The bottom of a frustrated band on an infinite decorated chain of four sites per cell

The operator cᵢ† puts a particle on site i. H is the sum of h over all shifts of the site numbers by multiples of 4. Enclose the lowest one-particle energy E₀ for
  (a) h = (−2c₁†c₃ − c₁†c₆ − 2c₂†c₃ − c₃†c₄ + c₃†c₅ − c₃†c₈ + h.c.) − c₁†c₁ − c₂†c₂ + 2c₃†c₃ + c₄†c₄
  (b) h = (2c₁†c₃ + 2c₁†c₆ − c₂†c₃ − c₃†c₄ + 2c₃†c₅ + c₃†c₈ + h.c.) + 2c₂†c₂ − c₃†c₃ − c₄†c₄
  (c) h = (c₁†c₃ + 2c₁†c₆ + c₂†c₃ + 2c₃†c₄ + c₃†c₅ + 2c₃†c₈ + h.c.) + 2c₄†c₄
  (d) h = (−2c₁†c₃ − 2c₁†c₆ − 2c₂†c₃ − 2c₃†c₄ + 2c₃†c₅ + c₃†c₈ + h.c.) + 2c₁†c₁

Bounds, including intermediate ones, are rounded outwards (lower ones down, upper ones up). Percentages come from the rounded numbers as printed.

(a) For amplitudes that gain a phase z = exp(ik) per cell, H becomes
  [−1, −z, −2 + z⁻¹, 0]
  [−z⁻¹, −1, −2, 0]
  [−2 + z, −2, 2, −1 − z]
  [0, 0, −1 − z⁻¹, 1]
Making every hopping negative can only lower E₀, as replacing ψ by |ψ| shows. The least ratio Hψ/ψ of any positive ψ is then a lower bound (Barta). With all hoppings negative and z = 1, (6, 5, 5, 2) goes to (−26, −21, −22, −8), so E₀ ≥ −22/5 = −4.4.

With the true signs, and x = cos k in [−1, 1], the leading minors of H + 3.5 are
  2.5
  5.25
  8x² + 2x + 2.375 ≥ 2.25, least at x = −0.125
  36x² − 1.5x + 0.1875 ≥ 0.1718, least at x ≈ 0.021
The last is never negative and the others are positive, so by Sylvester's criterion E₀ ≥ −3.5. But det(H + 3.4) = 35.2x² − 2.48x − 9.0624 is −9.0624 at x = 0, so a level lies below −3.4.

Hence −3.5 ≤ E₀ ≤ −3.4, a gap of 2.7% of the upper bound's depth below the spectrum's mean (at 1/4). Numerically (uncertified) E₀ ≈ −3.4983, so the upper bound has 98% of the slack.

(b) Now H(z) is
  [0, 2z, 2 + 2z⁻¹, 0]
  [2z⁻¹, 2, −1, 0]
  [2 + 2z, −1, −1, −1 + z]
  [0, 0, −1 + z⁻¹, −1]
With all hoppings negative and z = 1, (6, 3, 7, 3) goes to (−34, −13, −40, −17), so E₀ ≥ −40/7 ≥ −5.72.

With the true signs, the leading minors of H + 5.2 are
  5.2
  33.44
  −16x² − 65.6x + 85.648 ≥ 4.048, least at x = 1
  −67.2x² − 208.64x + 292.8416 ≥ 17.0016, least at x = 1
So E₀ ≥ −5.2. But det(H + 5.1) = −65.6x² − 201.26x + 256.0401 is −10.8199 at x = 1, so a level lies below −5.1.

Hence −5.2 ≤ E₀ ≤ −5.1, a gap of 2.0% of the upper bound's depth below the spectrum's mean (at 0). Numerically E₀ ≈ −5.1401, so the lower bound has 60% of the slack.

(c) Now H(z) is
  [0, 2z, 1 + z⁻¹, 0]
  [2z⁻¹, 0, 1, 0]
  [1 + z, 1, 0, 2 + 2z]
  [0, 0, 2 + 2z⁻¹, 2]
With all hoppings negative and z = 1, (6, 5, 8, 5) goes to (−26, −20, −37, −22), so E₀ ≥ −37/8 ≥ −4.63.

With the true signs, the leading minors of H + 3.9 are
  3.9
  11.21
  8x² − 3.8x + 28.019 ≥ 27.5677, least at x ≈ 0.238
  47.2x² − 112.1x + 75.6321 ≥ 10.7321, least at x = 1
So E₀ ≥ −3.9. But det(H + 3.8) = 46.4x² − 104.4x + 57.2576 is −0.7424 at x = 1, so a level lies below −3.8.

Hence −3.9 ≤ E₀ ≤ −3.8, a gap of 2.3% of the upper bound's depth below the spectrum's mean (at 1/2). Numerically E₀ ≈ −3.8070, so the lower bound has 93% of the slack.

(d) Now H(z) is
  [2, −2z, −2 + 2z⁻¹, 0]
  [−2z⁻¹, 0, −2, 0]
  [−2 + 2z, −2, 0, −2 + z]
  [0, 0, −2 + z⁻¹, 0]
With all hoppings negative and z = 1, (2, 2, 3, 2) goes to (−12, −10, −18, −9), so E₀ ≥ −6.

With the true signs, the leading minors of H + 4.7 are
  6.7
  27.49
  32x² + 21.6x + 48.803 ≥ 45.158, least at x ≈ −0.338
  150.4x² + 211.48x + 91.9241 ≥ 17.5826, least at x ≈ −0.703
So E₀ ≥ −4.7. But det(H + 4.6) = 147.2x² + 201.12x + 61.6576 is −6.9984 at x = −0.7, so a level lies below −4.6.

Hence −4.7 ≤ E₀ ≤ −4.6, a gap of 2.0% of the upper bound's depth below the spectrum's mean (at 1/2). Numerically E₀ ≈ −4.6296, so the lower bound has 70% of the slack.